A donor in a parabolic dot

The confinement has ω_x = 0.1, ω_y = 1 and ω_z = 2. In effective atomic units and without spin, H = ½p² + 0.005x² + ½y² + 2z² − 1/r. Enclose E, the lowest level with even parity under x → −x, odd parity under y → −y and even parity under z → −z, in the 3D continuum.

Bounds, including intermediate ones, are rounded outwards (lower ones down, upper ones up). Gaps and percentages come from the printed numbers.

Expanded, H = H₀ − 1/r with H₀ = ½p² + 0.005x² + ½y² + 2z². Its normal modes have Ω = 0.1 along x; Ω = 1 along y, with one quantum of 1 for the odd parity; Ω = 2 along z. So its spectrum in the sector starts at E₀ = 2.55.

Dropping the harmonic terms leaves the Coulomb level n = 2, so E ≥ −1/8. Giving 0.14p² to the attraction puts its level n = 2 at −0.125/0.28. Then H₀ − 0.14p² starts at 2.55·√0.72 ≥ 2.1637. Together, E ≥ 1.7172. From above, the trial function r e^(−λr) with nℓ, abs(m) = 2p, 1 has ⟨H⟩ = 0.5λ² − 0.5λ + 5.2575/λ², and λ = 1.9 gives E ≤ 2.3114.

To prove E ≥ ε, show that H − ε has no negative eigenvalue. For a share t of the kinetic energy, write H − ε = [t(p² + λ²)/2 − 1/r] + W. The bracket is diagonal in the Sturmians, which are Coulomb functions with the common exponent λ and ⟨1/r⟩ = 1. Its entries are tλn − 1, with n = radial nodes + ℓ + 1, so only the first few are negative. If W ≥ 0, then W ≥ WP(PWP)⁻¹PW for any projector P (Aronszajn), and with P on a few Sturmians that leaves a finite matrix. For one function φ, with w = ⟨s, Wφ⟩ on each Sturmian s, the determinant changes sign, so that one negative eigenvalue is lifted, if ⟨φ, Wφ⟩ + Σw²/(tλn − 1) < 0. Sturmians left out of a table have w = 0.

Take t = 0.2, λ = 2.2 and ε = 1.791. Then H₀ − 0.1p² starts at 2.55·√0.8 ≥ 2.2807. That is at least ε + tλ²/2 = 2.275, so W ≥ 0. For the single Sturmian φ with nℓ, abs(m) = 2p, 1,
  Wφ = [3.52/r − 4.211 + 0.005x² + ½y² + 2z²]φ.
The table has each operator's element between s and φ at λ = 1. By scaling, w is their sum with the weights −4.211/2.2 ≈ −1.91409, 0.005/2.2³ ≈ 4.69572e-4, 0.5/2.2³ ≈ 0.0469572 and 2/2.2³ ≈ 0.187829, plus 3.52 for s = φ.
s (nℓ, abs(m)) | overlap | x² | y² | z² | w | tλn − 1 | w²/(tλn − 1)
2p, 1 | 2 | 3 | 9 | 3 | 0.67933 | −0.12 | −3.8457
3p, 1 | −1 | −9/2 | −27/2 | −9/2 | 0.43282 | 0.32 | 0.58542
4p, 1 | 0 | 9√10/10 | 27√10/10 | 9√10/10 | 0.93683 | 0.76 | 1.1548
4f, 3 | 0 | 6 | −6 | 0 | −0.27893 | 0.76 | 0.10237
4f, 1 | 0 | −2√15/5 | −6√15/5 | 8√15/5 | 0.94497 | 0.76 | 1.1750
5p, 1 | 0 | −3√5/10 | −9√5/10 | −3√5/10 | −0.22081 | 1.2 | 0.040631
5f, 3 | 0 | −3√2/2 | 3√2/2 | 0 | 0.098615 | 1.2 | 0.0081041
5f, 1 | 0 | √30/10 | 3√30/10 | −2√30/5 | −0.33410 | 1.2 | 0.093019
The last column and ⟨φ, Wφ⟩ = 0.67933 add up to −0.0070 < 0. That lifts the bracket's only negative entry, so E ≥ 1.791.

A mixture φ = Σ c·s does better, at t = 0.16, λ = 2.5 and ε = 1.825. Then H₀ − 0.08p² starts at 2.55·√0.84 ≥ 2.3371. That covers ε + tλ²/2 = 2.325. With ⟨X⟩ for ⟨s, Xφ⟩ at λ = 2.5,
  w = ⟨s, Wφ⟩ = 2.1·n·c − 4.95⟨1⟩ + 0.005⟨x²⟩ + 0.5⟨y²⟩ + 2⟨z²⟩.
s (nℓ, abs(m)) | c | ⟨1⟩ | ⟨x²⟩ | ⟨y²⟩ | ⟨z²⟩ | w | tλn − 1 | w²/(tλn − 1)
2p, 1 | 15 | 13.600 | 3.9490 | 11.847 | 3.4533 | 8.5298 | −0.2 | −363.79
3p, 1 | −4 | −10.16754 | −6.729135 | −20.18740 | −5.489780 | 4.0224 | 0.2 | 80.899
4p, 1 | −1 | 0.9298221 | 4.768686 | 14.30606 | 3.201013 | 0.57628 | 0.6 | 0.553
4f, 3 | 0 | 0 | 8.8814 | −8.8814 | 0 | −4.3963 | 0.6 | 32.212
4f, 1 | −1 | −1.6000 | −2.9332 | −8.7995 | 5.9727 | 7.0510 | 0.6 | 82.861
5p, 1 | 0 | 0.84853 | −0.88998 | −2.6699 | 0.21853 | −5.1026 | 1 | 26.037
5f, 3 | 0 | 0 | −4.0024 | 4.0024 | 0 | 1.9812 | 1 | 3.9252
5f, 1 | 0 | 0.56569 | 1.7122 | 5.1367 | −0.73955 | −1.7024 | 1 | 2.8982
6p, 1 | 0 | 0 | −0.53945 | −1.6183 | −0.95843 | −2.7287 | 1.4 | 5.3184
6f, 3 | 0 | 0 | −0.42160 | 0.42160 | 0 | 0.20869 | 1.4 | 0.0311
6f, 1 | 0 | 0 | −0.21114 | −0.63343 | −2.0354 | −4.3886 | 1.4 | 13.757
6h, 3 | 0 | 0 | −1.1085 | 1.1085 | 0 | 0.54871 | 1.4 | 0.215
6h, 1 | 0 | 0 | 0.51314 | 1.5394 | −2.0526 | −3.3329 | 1.4 | 7.9344
7p, 1 | 0 | 0 | 0.213928 | 0.641785 | 0.280174 | 0.88231 | 1.8 | 0.432
7f, 3 | 0 | 0 | 0.45358 | −0.45358 | 0 | −0.22452 | 1.8 | 0.0280
7f, 1 | 0 | 0 | −0.058689 | −0.17607 | 0.76057 | 1.4328 | 1.8 | 1.1405
7h, 3 | 0 | 0 | 0.32000 | −0.32000 | 0 | −0.15840 | 1.8 | 0.0139
7h, 1 | 0 | 0 | −0.148131 | −0.444394 | 0.592525 | 0.96211 | 1.8 | 0.514
Here Σ cw = 104.2 and the last column sums to −105.0. Their total is negative, so E ≥ 1.825.

Now P takes all Sturmians with n ≤ N. The upper bound is Rayleigh–Ritz's in the same shells, with its own λ, and both are checked in interval arithmetic.
N | functions | λ | t | lower | upper | gap/binding | seconds, given λ
2 | 1 | 2.3 | 0.19 | 1.792 | 2.32 | 0.77 | 0.01
3 | 2 | 3 | 0.128 | 1.796 | 2.15 | 0.52 | 0.02
4 | 5 | 2.5 | 0.16 | 1.830 | 1.947 | 0.17 | 0.01
6 | 14 | 3 | 0.12 | 1.852 | 1.886 | 0.050 | 0.01
8 | 30 | 3 | 0.118 | 1.8636 | 1.8718 | 0.012 | 0.03
11 | 70 | 3 | 0.1173 | 1.86740 | 1.86887 | 0.0022 | 0.07
15 | 168 | 4 | 0.0733 | 1.867991 | 1.868132 | 2.1e-4 | 0.2
21 | 440 | 4 | 0.07333 | 1.8680689 | 1.8680727 | 5.6e-6 | 2
The binding energy obeys 0.6819273 ≤ E₀ − E ≤ 0.6819311, and relative gaps use its lower end. The earlier lower bounds fall short of the best upper one by 292% (free atom), 22% (shared kinetic energy), 11% (one-function projection) and 6.3% (mixture). For a host like InAs (mass 0.023, permittivity 15) the energy unit is 2.78 meV, so this level lies about 1.90 meV below E₀.

Keeping only the lowest angular momenta, at N = 15 and the same λ, with t searched afresh:
max ℓ | its weight in ψ at N = 21 (uncertified) | lower | upper
1 | 0.8731 | 1.796 | 2.11
3 | 0.1084 | 1.846 | 1.911
5 | 0.0153 | 1.8618 | 1.879
7 | 0.0026 | 1.8662 | 1.8707
9 | 4.8e-4 | 1.86749 | 1.86879

The best Ritz function's moments (uncertified), with the first trial's in brackets, are ⟨1/r⟩ ≈ 0.780 (0.950), ⟨x²⟩ ≈ 1.14 (0.416), ⟨y²⟩ ≈ 1.30 (1.25) and ⟨z²⟩ ≈ 0.237 (0.416).

Varying a factor on the confining frequencies:
factor | E₀ | binding at least | at most
0.3 | 0.765 | 0.41318 | 0.41319
0.7 | 1.785 | 0.58607 | 0.58608
1 | 2.55 | 0.68192 | 0.68194
1.4 | 3.57 | 0.78819 | 0.78824

The sector's lowest level of H + gz² is concave in g, and its slope is the mean ⟨z²⟩. So the chords between lower bounds at ±g and E ≤ 1.8680727 enclose that mean.
g | lower at g | lower at −g | mean ≥ | ≤
0.002 | 1.8685434 | 1.8675935 | 0.2353 | 0.2396
0.0001 | 1.8680927 | 1.8680452 | 0.200 | 0.275
0.00002 | 1.8680737 | 1.8680642 | 0.05 | 0.43